Stacking of close-packed layers, with J₁, J₂, J₃, J₅ and K

An infinite stack of close-packed layers has each layer in position A, B or C, unlike the one below. Let σᵢ = +1 if the step to layer i is A→B, B→C or C→A, and −1 otherwise. The energy is the sum over i of w = −J₁σᵢ₋₁σᵢ − J₂σᵢ₋₂σᵢ − J₃σᵢ₋₃σᵢ − J₅σᵢ₋₅σᵢ − Kσᵢ₋₄σᵢ₋₃σᵢ₋₁σᵢ. Bound the least energy per layer, E₀, over all sequences, for (J₁, J₂, J₃, J₅, K) = (2, 1, −2, −1, −2) and (2, −2, 2, −1, 1).

Call a layer h if its two neighbours have the same position, and c otherwise. Then σ changes sign exactly at the h layers, so the letters fix every term. A sequence is a walk v → v′ on 16 states, the last four symbols, and w(x) is the cost of appending x. For any function u, u(v′) − u(v) telescopes, so E₀ ≥ min [w + u(v′) − u(v)] over all steps. Any cycle's mean cost is an upper bound, and the best u reaches the minimum mean cycle.

For (2, 1, −2, −1, −2), no step is cheaper than appending c to hhhc, so E₀ ≥ −2 − 1 − 2 − 1 − 2 = −8.

v | w(c) | w(h)
cccc | 2 | −2
ccch | −2 | 2
cchc | −4 | 4
cchh | 4 | −4
chcc | −4 | 4
chch | −4 | 4
chhc | −6 | 6
chhh | −2 | 2
hccc | 0 | 0
hcch | 0 | 0
hchc | −2 | 2
hchh | 2 | −2
hhcc | −2 | 2
hhch | −6 | 6
hhhc | −8 | 8
hhhh | 0 | 0

Write the state as abde, with c = +1 and h = −1. A linear program finds the best polynomial u of each degree.
Karp's algorithm finds the cycle (ccch) = 8H, which gives E₀ ≤ −5/2. Gaps are relative to the full range of the energy per layer, from the minimum to the maximum mean cycle, 43/6.
Degree 1, 4 coefficients: u = (b + 3d + 3e)/2 gives E₀ ≥ −5, a gap of 35%.
Degree 2, 10 coefficients: u = 2d + 2e − ae gives E₀ ≥ −4, a gap of 21%.
Degree 3, 14 coefficients: u = (9a + 7b + 36d + 41e − 3ab − 14ad − 22ae + 3bd − 19bde)/24 gives E₀ ≥ −5/2. Then no excess Δ = w + u(v′) − u(v) + 5/2 is negative:

v | u | Δ(c) | Δ(h)
cccc | 19/12 | 9/2 | 1/2
ccch | 19/12 | 0 | 5/6
cchc | 13/12 | 0 | 29/6
cchh | −25/12 | 8 | 0
chcc | 31/12 | 0 | 13/3
chch | −7/12 | 1/3 | 3/2
chhc | −7/12 | 5/3 | 41/6
chhh | −7/12 | 1/6 | 1/2
hccc | 49/12 | 0 | 0
hcch | 5/12 | 19/6 | 0
hchc | 5/4 | 11/6 | 8/3
hchh | −67/12 | 19/2 | 11/2
hhcc | 55/12 | 0 | 1/3
hhch | −9/4 | 0 | 31/6
hhhc | −11/12 | 0 | 55/6
hhhh | −55/12 | 37/6 | 5/2

Δ vanishes along ccch → cchc → chcc → hccc → ccch, which repeats (ccch), the polytype 8H with layers ABCABACB, so E₀ = (J₃ + J₅ − J₁)/2 = −5/2. No other cycle ties. A cheapest fault, …(ccch) cccch (ccch)…, pays 1/2 on cccc → ccch. Now vary J₅ alone. As E₀ is concave, certificates at the crossings and limits (not shown) prove the whole table.

a ground state | E₀ | range
(cccch) = 10H | (5J₅ − 7)/5 | J₅ ≤ −6/5
(ccch) = 8H | (J₅ − 4)/2 | −6/5 ≤ J₅ ≤ −2/3
(ccchhh) = 12H | −7/3 | −2/3 ≤ J₅ ≤ 14/15
(ccchh) = 5H | (−7 − 5J₅)/5 | J₅ ≥ 14/15

For (2, −2, 2, −1, 1), no step is cheaper than appending c to hchh, so E₀ ≥ −2 − 2 − 2 − 1 − 1 = −8.

v | w(c) | w(h)
cccc | −2 | 2
ccch | −4 | 4
cchc | 0 | 0
cchh | −6 | 6
chcc | −2 | 2
chch | 0 | 0
chhc | 4 | −4
chhh | −6 | 6
hccc | −4 | 4
hcch | −2 | 2
hchc | 2 | −2
hchh | −8 | 8
hhcc | 0 | 0
hhch | −2 | 2
hhhc | 2 | −2
hhhh | −4 | 4

Karp's algorithm finds the cycle (chh) = 9R, which gives E₀ ≤ −10/3. Gaps are relative to the full range, 22/3.
Degree 1, 4 coefficients: u = 2d + 2e gives E₀ ≥ −4, a gap of 9.1%.
Degree 2, 10 coefficients: u = (a + 4b + 15d + 14e + 2ab − 3ad + 2ae)/6 gives E₀ ≥ −10/3. Then no excess Δ = w + u(v′) − u(v) + 10/3 is negative:

v | u | Δ(c) | Δ(h)
cccc | 35/6 | 4/3 | 0
ccch | 1/2 | 2/3 | 10/3
cchc | 11/6 | 16/3 | 0
cchh | −7/2 | 2/3 | 22/3
chcc | 23/6 | 8/3 | 8/3
chch | −3/2 | 4 | 0
chhc | −1/6 | 12 | 0
chhh | −11/2 | 4/3 | 28/3
hccc | 31/6 | 0 | 8/3
hcch | 7/6 | 2 | 2/3
hchc | −5/6 | 10 | 2/3
hchh | −29/6 | 0 | 32/3
hhcc | 9/2 | 4 | 0
hhch | 1/2 | 0 | 0
hhhc | −3/2 | 34/3 | 10/3
hhhh | −11/2 | 10/3 | 22/3

Δ vanishes along hchh → chhc → hhch → hchh, which repeats (chh), the polytype 9R with layers ABCBCACAB, so E₀ = (J₁ + J₂ − 3J₃ + J₅ − 3K)/3 = −10/3. No other cycle ties. A cheapest fault, …(chh) chchh (chh)…, pays 2/3 on hchc → chch. Now vary J₂ alone.

a ground state | E₀ | range
(ch) = 4H | 1 + J₂ | J₂ ≤ −15/2
(chchh) = 10H | (3J₂ − 10)/5 | −15/2 ≤ J₂ ≤ −5/2
(chh) = 9R | (J₂ − 8)/3 | −5/2 ≤ J₂ ≤ −1
(c) = 3C | −4 − J₂ | J₂ ≥ −1